The ¹I terms of h¹⁴ with a reversed quadrupole force: a test of Hund's first rule by pair counting

14 electrons occupy the 22 states of one l = 5 shell, without spin–orbit coupling. With n_λ the number of pairs of orbital angular momentum λ,
H = 100 n₀ − 84 n₁ − 49 n₂ − 72 n₃ − 14 n₄ − 6 n₅ + 49 n₆ + 41 n₇ + 59 n₈ − 18 n₉ − 39 n₁₀,
scaled and rounded from Coulomb repulsion on a sphere's surface, with the monopole part dropped and the quadrupole part reversed. Bound E, the lowest of the 126 ¹I terms, and compare it with the term that Hund's rules pick.

Bounds are rounded outwards (lower ones down, upper ones up), the certificate's collected terms down, and the distance to Hund's term down. Gaps and percentages come from the printed numbers.

Hund's term ⁹Q occurs once and contains the determinant with m = 5, …, −5 up and m = 5, 4, 3 down. That has n₀ = 3/11, n₁ = 42/11, n₂ = 15/11, n₃ = 98/11, n₄ = 27/11, n₅ = 14, n₆ = 39/11, n₇ ≈ 19.80, n₈ = 51/11, n₉ ≈ 26.48 and n₁₀ = 63/11, so, from the unrounded numbers, E(⁹Q) ≈ −561.08.

Minimizing ⟨H⟩ over mean n_λ ≥ 0, under conditions that every state obeys, bounds E from below. Of the 91 pairs, spin 0 makes Y = n₁ + n₃ + n₅ + n₇ + n₉ = S(S + 1)/2 + 3·14·12/8 = 63 triplets. L = 6 fixes X = 2 n₁ + 6 n₂ + 12 n₃ + 20 n₄ + 30 n₅ + 42 n₆ + 56 n₇ + 72 n₈ + 90 n₉ + 110 n₁₀ at 42 + 14·12·30 = 5082. So E ≥ −4977.0, at n₁ = 917/22, n₉ = 469/22 and n₁₀ = 28. The squares of the charge and spin multipoles of rank k ≤ 10 can't be negative: G_k = 14 + 2 Σ R_k n_λ ≥ 0 and G′_k = 42 + 2 (Σ_(λ odd) − 3 Σ_(λ even)) R_k n_λ ≥ 0, with the 6j symbol R_k = 11(−1)^λ{5 5 λ; 5 5 k}. The eight holes form pairs too. In a channel of w = 2λ + 1 (singlet) or 3(2λ + 1) (triplet) states, reordering the operators counts h_λ = n_λ + w(1 − 2·14/22) ≥ 0 of them, so n₀ ≥ 3/11, n₁ ≥ 27/11, n₂ ≥ 15/11, n₃ ≥ 63/11, n₄ ≥ 27/11, n₅ ≥ 9, n₆ ≥ 39/11, n₇ ≥ 135/11, n₈ ≥ 51/11, n₉ ≥ 171/11 and n₁₀ ≥ 63/11. With v particles unpaired (the seniority), the quasi-spin Casimir gives n₀ = (14 − v)(10 − v)/44. The levels divide into 1 with v = 2, 8 with v = 4, 35 with v = 6 and 82 with v = 8, so n₀ ≤ 24/11.

Each step imposes the violated condition that raises the bound most. Only the closest runners-up are named, and bounds come from the unrounded minima.
1. Imposing n₇ ≥ 135/11 gives E ≥ −3940.0, at n₁ ≈ 36.94, n₇ = 135/11, n₉ ≈ 13.79 and n₁₀ = 28. In its place, G′₃ (which was −100) would give −4201.4, G′₁ (which was −157) would give −4205.8 and G₁₀ (which was −55) would give −4246.7.
2. G′₁ = 42 + (90 n₀ − 29 n₁ + 81 n₂ − 24 n₃ + 60 n₄ − 15 n₅ + 27 n₆ − 2 n₇ − 18 n₈ + 15 n₉ − 75 n₁₀)/15 is −157 there. Imposing G′₁ ≥ 0 gives E ≥ −3168.8, at n₁ ≈ 23.54, n₂ ≈ 11.34, n₇ = 135/11, n₉ ≈ 27.19 and n₁₀ ≈ 16.66. In its place, G′₃ (which was −84) would give −3334.0, G₁₀ (which was −48) would give −3338.5 and n₈ ≥ 51/11 would give −3353.5.
3. Imposing n₅ ≥ 9 gives E ≥ −2655.8, at n₁ ≈ 17.40, n₂ ≈ 11.34, n₅ = 9, n₇ = 135/11, n₉ ≈ 24.33 and n₁₀ ≈ 16.66. In its place, n₈ ≥ 51/11 would give −2697.5.
4. G′₂ = 42 − (1170 n₀ − 351 n₁ + 831 n₂ − 176 n₃ + 180 n₄ + 55 n₅ − 447 n₆ + 198 n₇ − 522 n₈ + 45 n₉ + 675 n₁₀)/195 is −53.3 there. Imposing G′₂ ≥ 0 gives E ≥ −2025.8, at n₁ ≈ 17.40, n₄ ≈ 12.19, n₅ = 9, n₇ = 135/11, n₈ ≈ 2.16, n₉ ≈ 24.33 and n₁₀ ≈ 13.65. In its place, n₈ ≥ 51/11 would give −2184.5.
5. G₁₀ = 14 + (352716 n₀ − 293930 n₁ + 203490 n₂ − 116280 n₃ + 54264 n₄ − 20349 n₅ + 5985 n₆ − 1330 n₇ + 210 n₈ − 21 n₉ + n₁₀)/176358 is −12.4 there. Imposing G₁₀ ≥ 0 gives E ≥ −1778.4, at n₁ ≈ 3.70, n₃ ≈ 15.46, n₄ ≈ 11.33, n₅ = 9, n₇ = 135/11, n₈ ≈ 4.19, n₉ ≈ 22.57 and n₁₀ ≈ 12.47. In its place, G′₃ (which was −43) would give −1877.2.
6. Imposing n₀ ≥ 3/11 gives E ≥ −1730.3, at n₀ = 3/11, n₁ ≈ 4.15, n₃ ≈ 14.95, n₄ ≈ 10.90, n₅ = 9, n₇ = 135/11, n₈ ≈ 4.43, n₉ ≈ 22.63 and n₁₀ ≈ 12.39. In its place, G₄ (which was −11) would give −1739.6.
7. G₄ = 14 + (234 n₀ + 156 n₁ + 36 n₂ − 69 n₃ − 107 n₄ − 60 n₅ + 36 n₆ + 96 n₇ + 36 n₈ − 108 n₉ + 36 n₁₀)/117 is −8.97 there. Imposing G₄ ≥ 0 gives E ≥ −1698.1, at n₀ = 3/11, n₁ ≈ 6.33, n₂ ≈ 2.80, n₃ ≈ 12.49, n₄ ≈ 6.92, n₅ = 9, n₇ = 135/11, n₈ ≈ 6.17, n₉ ≈ 22.91 and n₁₀ ≈ 11.82. In its place, G′₃ (which was −10) would give −1709.3.
8. Imposing n₆ ≥ 39/11 gives E ≥ −1684.9, at n₀ = 3/11, n₁ ≈ 5.65, n₂ ≈ 2.44, n₃ ≈ 13.26, n₄ ≈ 5.87, n₅ = 9, n₆ = 39/11, n₇ = 135/11, n₈ ≈ 3.32, n₉ ≈ 22.82 and n₁₀ ≈ 12.55. In its place, G₃ (which was −4.0) would give −1689.1.
9. Imposing n₈ ≥ 51/11 gives E ≥ −1660.5, at n₀ = 3/11, n₁ ≈ 7.30, n₂ ≈ 4.55, n₃ ≈ 11.40, n₄ ≈ 2.87, n₅ = 9, n₆ = 39/11, n₇ = 135/11, n₈ = 51/11, n₉ ≈ 23.03 and n₁₀ ≈ 12.12. In its place, G′₃ (which was −7.8) would give −1668.9.
10. G₃ = 14 − (2730 n₀ + 2184 n₁ + 1232 n₂ + 129 n₃ − 805 n₄ − 1260 n₅ − 1036 n₆ − 168 n₇ + 924 n₈ + 1260 n₉ − 900 n₁₀)/1365 is −5.61 there. Imposing G₃ ≥ 0 gives E ≥ −1622.6, at n₀ = 3/11, n₁ ≈ 4.358, n₂ ≈ 3.963, n₃ ≈ 14.715, n₄ ≈ 3.557, n₅ = 9, n₆ = 39/11, n₇ = 135/11, n₈ = 51/11, n₉ ≈ 22.655 and n₁₀ ≈ 12.026.
11. G₆ = 14 + (13260 n₀ + 3978 n₁ − 5066 n₂ − 5032 n₃ + 2040 n₄ + 5015 n₅ − 1271 n₆ − 4878 n₇ + 4614 n₈ − 1665 n₉ + 225 n₁₀)/6630 is −0.898 there. Imposing G₆ ≥ 0 gives E ≥ −1609.9, at n₀ = 3/11, n₁ ≈ 4.70, n₂ ≈ 3.59, n₃ ≈ 14.33, n₄ ≈ 3.98, n₅ = 9, n₆ = 39/11, n₇ = 135/11, n₈ = 51/11, n₉ ≈ 22.70 and n₁₀ ≈ 11.97.
Now all 31 hold. For a certificate, subtract the conditions with rounded multipliers, collect terms, and give all 91 pairs the lowest coefficient:
H ≥ H − 75.5513 h₇ − 7.5996 G′₁ − 14.9032 h₅ − 125.635 h₀ − 72.8396 h₆ − 100.152 h₈ − 15.6276 G₃ − 14.1217 G₆ − 14.4185 (Y − 63) − 0.513052 (X − 5082)
≥ 4598.226 − 68.221 n₀ − 68.221 n₁ − 68.221 n₂ − 68.221 n₃ − 68.221 n₄ − 68.221 n₅ − 68.221 n₆ − 68.221 n₇ − 68.222 n₈ − 68.221 n₉ − 68.221 n₁₀
≥ 4598.226 − 91·68.222 ≥ −1610.0. The unrounded certificate, which isn't printed, proves the stronger −1609.9.

The best ¹I vector in 4,224 determinants, with n_λ ≈ 0.50, 5.13, 2.78, 10.17, 3.89, 12.61, 4.36, 13.49, 5.72, 21.61, 10.75, gives E ≤ −1083.4. Its excess of 526.6 over −1610.0 comes from the certificate's terms (multiplier times value in the unrounded state), led by 100.152·1.08 for h₈ (21%), 14.1217·7.12 for G₆ (19%), 75.5513·1.21 for h₇ (17%), 72.8396·0.819 for h₆ (11%) and 15.6276·3.49 for G₃ (10%). The linear program (10 ms) leaves a gap of 101% of 522.3, that vector's distance to ⁹Q. For O cubic in the fermion operators, O†O + OO† ≥ 0 has no three-body part. These T1 and T2 conditions (0.2 s) raise the bound to −1218.0 (gap 26%).
So −657.0 ≤ E − E(⁹Q) ≤ −522.3, with the lower bound from the run with T1 and T2, whose own certificate isn't printed. The trial state proves that ⁹Q isn't the ground term.

Lower and upper bounds on the lowest term of each of these types, measured from ⁹Q:
term | how many | linear program | + T1, T2 | at most
¹D | 68 | −1067.4 | −687.3 | −578.1
¹F | 68 | −1064.3 | −682.4 | −380.0
¹G | 105 | −1060.2 | −675.7 | −553.5
¹H | 99 | −1055.1 | −667.3 | −352.9
¹I | 126 | −1048.9 | −657.0 | −522.3
¹K | 114 | −1041.7 | −644.6 | −473.6
¹L | 132 | −1033.5 | −629.7 | −477.9
¹M | 114 | −1024.3 | −611.2 | −380.7
¹N | 123 | −1013.3 | −590.1 | −418.1